Moment hierarchy for the transverse-field Ising antiferromagnet on the floret pentagonal lattice, J = (1, 1, 1), h = 1.2

Spins 1/2 with Pauli matrices X, Y, Z sit on the infinite floret pentagonal lattice (the dual of the tiling 3⁴.6). Its 2D cell has nine sites (A, B1 to B6, C1, C2), and B2(0,−1) is B2 shifted by (0,−1) cells. Each cell's 15 bonds form three symmetry classes:
class 1, J₁ = 1: A–B1, A–B2(0,−1), A–B3, A–B4, A–B5(1,0), A–B6 (making six-arm stars)
class 2, J₂ = 1: B1–B2, B3–B4(−1,−1), B5–B6 (making dimers)
class 3, J₃ = 1: B1–C1, B2–C2, B3–C1(0,−1), B4–C2, B5–C1, B6–C2(−1,−1) (making three-arm stars)
H = Σ J ZᵢZⱼ − h Σ Xᵢ counts each bond once, with h = 1.2. Bound the ground-state energy per site, e.

Bounds and proved ranges are rounded outwards (lower ends down, upper ends up). Gaps and percentages come from the printed numbers.

Let z₁, z₂, z₃ be the means of ⟨ZZ⟩ over each class and x(A), x(B), x(C) those of ⟨X⟩ over each letter's sites. Then e = (2/3)z₁ + (1/3)z₂ + (2/3)z₃ − (2/15)x(A) − 0.8 x(B) − (4/15)x(C). Squares give a first bound. Products are symmetrized, so that anticommuting strings cancel, and a string outside H is bounded by ±1.
Call A site 0 and B1, B3, B4, B6, B2(0,−1), B5(1,0) sites 1 to 6, with T₁ = Z₀Z₁+Z₀Z₂+Z₀Z₃+Z₀Z₄+Z₀Z₅+Z₀Z₆ and T₂ = X₀. For V = −1.71 − 0.23 T₁ + T₂,
  0 ≤ V² = 2.9241 + 0.7866 T₁ − 3.42 T₂ + 0.0529 T₁² − 0.46 T₁T₂ + T₂².
On average T₁ = 6z₁, T₂ = x(A), T₁² ≤ 36, T₁T₂ = 0 and T₂² = 1, so 4.7196 z₁ − 3.42 x(A) ≥ −5.8285.
Call B1 site 0 and A, B2, C1 sites 1 to 3, with T₁ = Z₀Z₁, T₂ = Z₀Z₂, T₃ = Z₀Z₃ and T₄ = X₀. For V = −1.71 − 0.61 T₁ − 0.41 T₂ − 0.36 T₃ + T₄,
  0 ≤ V² = 2.9241 + 2.0862 T₁ + 1.4022 T₂ + 1.2312 T₃ − 3.42 T₄ + 0.3721 T₁² + 0.5002 T₁T₂ + 0.4392 T₁T₃ − 1.22 T₁T₄ + 0.1681 T₂² + 0.2952 T₂T₃ − 0.82 T₂T₄ + 0.1296 T₃² − 0.72 T₃T₄ + T₄².
On average T₁ = z₁, T₂ = z₂, T₃ = z₃, T₄ = x(B), T₁² = 1, T₁T₂ ≤ 1, T₁T₃ ≤ 1, T₁T₄ = 0, T₂² = 1, T₂T₃ ≤ 1, T₂T₄ = 0, T₃² = 1, T₃T₄ = 0 and T₄² = 1, so 2.0862 z₁ + 1.4022 z₂ + 1.2312 z₃ − 3.42 x(B) ≥ −5.8285.
Call C1 site 0 and B1, B5, B3(0,1) sites 1 to 3, with T₁ = Z₀Z₁+Z₀Z₂+Z₀Z₃ and T₂ = X₀. For V = −1.71 − 0.46 T₁ + T₂,
  0 ≤ V² = 2.9241 + 1.5732 T₁ − 3.42 T₂ + 0.2116 T₁² − 0.92 T₁T₂ + T₂².
On average T₁ = 3z₃, T₂ = x(C), T₁² ≤ 9, T₁T₂ = 0 and T₂² = 1, so 4.7196 z₃ − 3.42 x(C) ≥ −5.8285.
Multiplying by 0.03786, 0.2339 and 0.07797 and adding gives e ≥ −2.03841 + R, with the remainder R = 0.00003 z₁ + 0.00536 z₂ + 0.01071 z₃ − 0.00386 x(A) − 0.00007 x(B) − 0.00001 x(C) (rounded away from zero). Since z₁ ≥ −1, z₂ ≥ −1, z₃ ≥ −1, x(A) ≤ 1, x(B) ≤ 1 and x(C) ≤ 1, R ≥ −0.02004. So e ≥ −2.0585.

Any state bounds e from above. These repeat a unit along the given cell vectors, perhaps with commuting or disjoint gates on top, so that interval arithmetic can evaluate them on the infinite lattice.
optimized unit | repeated by | e ≤
18 unentangled spins | (1,2) (1,0) | −1.4520
18 spins with 30 commuting gates exp(−iθSᶻSᶻ), one a bond, in local axes | (1,2) (1,0) | −1.5144
one 11-site and one 7-site cluster | (1,2) (1,0) | −1.5059
one 11-site and one 7-site cluster joined by three 4-site and two 3-site gates | (1,2) (1,0) | −1.5294

The matrix ⟨P†Q⟩ over any list of operators is positive semidefinite in every state. A ground state averaged over symmetries keeps its energy, so entries can be equated under translations and 6 point operations, and many vanish or coincide by spin symmetries and time reversal. Optimizing over the remaining entries, or moments, is a semidefinite program, whose dual certificate is verified in interval arithmetic. Lists are centred on A, B1 and C1, with 1 included, and reach is the sum of an operator's sites' distances from the centre, in bonds. For example, with A, B1, B3, B4 as sites 0 to 3, the matrix's real part includes
P \ Q | Z₀ | Z₁ | Z₂ | Z₃ | iY₀
Z₀ | 1 | z₁ | z₁ | z₁ | x(A)
Z₁ | z₁ | 1 | ⟨Z₁Z₂⟩ | ⟨Z₁Z₃⟩ | 0
Z₂ | z₁ | ⟨Z₁Z₂⟩ | 1 | ⟨Z₂Z₃⟩ | 0
Z₃ | z₁ | ⟨Z₁Z₃⟩ | ⟨Z₂Z₃⟩ | 1 | 0
iY₀ | x(A) | 0 | 0 | 0 | 1

rung | operators added (how many at each centre) | moments | e ≥ | relative gap to −1.5294 | seconds
1 | X, Y, Z to reach 1 (21+12+12); H's own bond strings to reach 1 (6+3+3) | 46 | −1.9445 | 27% | <0.1
2 | X, Y, Z to reach 3 (93+84+75); H's own bond strings to reach 6 (42+36+30) | 664 | −1.6260 | 6.3% | 0.6
3 | other Pauli strings on bonds to reach 1 (48+24+24) | 1314 | −1.5992 | 4.6% | 2
4 | X, Y, Z to reach 4 (165+138+138); H's own bond strings to reach 8 (72+63+63); other Pauli strings on bonds to reach 4 (192+120+96) | 4140 | −1.5885 | 3.9% | 22
Here and below, a list inherits the bound of any list that it contains, where that is higher than its own solve gave.

Starting from rung 3's −1.5992, each group of operators is either dropped or extended by one shell, and the extensions' gains were used to choose rung 4:
operators | e ≥ if dropped | next reach (how many) | moments | e ≥ if extended
X, Y, Z | −1.9124 | 4 (165+138+138) | 1957 | −1.5956
H's own bond strings | −1.5993 | 7 (72+57+54) | 1650 | −1.5992
other Pauli strings on bonds | −1.6260 | 3 (144+96+72) | 2480 | −1.5913
Dropping X, Y, Z costs most, 0.3132 or 449% of that rung's gap. Of the extensions that were run, that of other Pauli strings on bonds gains most, 0.0079 or 11% of that rung's gap.

Rung 4 raises the −2.0585 worked out above to −1.5885, with a separate certificate that isn't printed. So −1.5885 ≤ e ≤ −1.5294, which is 0.0774 to 0.1365 below the unentangled state's −1.4520. Diagonalizing 9 sites with periods (1,0) (0,1) gives an uncertified −1.5259, which the upper bound rules out for the infinite lattice. Minimizing and maximizing a mean under rung 3 and e ≤ −1.5294 bounds it too.
symmetry-averaged mean | rung 4, uncertified | best trial state | proved range
z₁ | −0.548 | −0.502 | −0.825 to −0.153
z₂ | −0.509 | −0.410 | −0.881 to 0.146
z₃ | −0.469 | −0.299 | not run
x(A) | 0.440 | 0.447 | not run
x(B) | 0.631 | 0.726 | not run
x(C) | 0.665 | 0.818 | 0.169 to 0.981
ZZ on A–B2 (2 steps) | 0.250 | not run | −0.480 to 0.652
ZZ on A–C1 (2 steps) | 0.182 | not run | −0.182 to 0.687
ZZ on A–B1(1,0) (3 steps) | −0.125 | not run | −0.601 to 0.397
ZZ on A–A(1,0) (3 steps) | −0.237 | not run | not run
ZZ on A–B2(1,0) (4 steps) | 0.345 | not run | not run

At other values of h, rung 3 and a state with commuting gates, its repeating unit and angles chosen afresh for each row, give these bounds, beside some of the rung's uncertified means:
h | e ≥ | e ≤ | relative gap | x(A) | x(B) | x(C) | ZZ on A–B2
0.45 | −1.2939 | −1.1000 | 18% | 0.14 | 0.21 | 0.21 | 0.34
0.7 | −1.3608 | −1.1973 | 14% | 0.23 | 0.35 | 0.35 | 0.32
0.95 | −1.4620 | −1.3246 | 10% | 0.34 | 0.49 | 0.51 | 0.29
1.45 | −1.7693 | −1.7016 | 4.0% | 0.59 | 0.75 | 0.77 | 0.19
1.7 | −1.9645 | −1.9116 | 2.8% | 0.70 | 0.83 | 0.85 | 0.14
2.2 | −2.3979 | −2.3721 | 1.1% | 0.83 | 0.91 | 0.92 | 0.07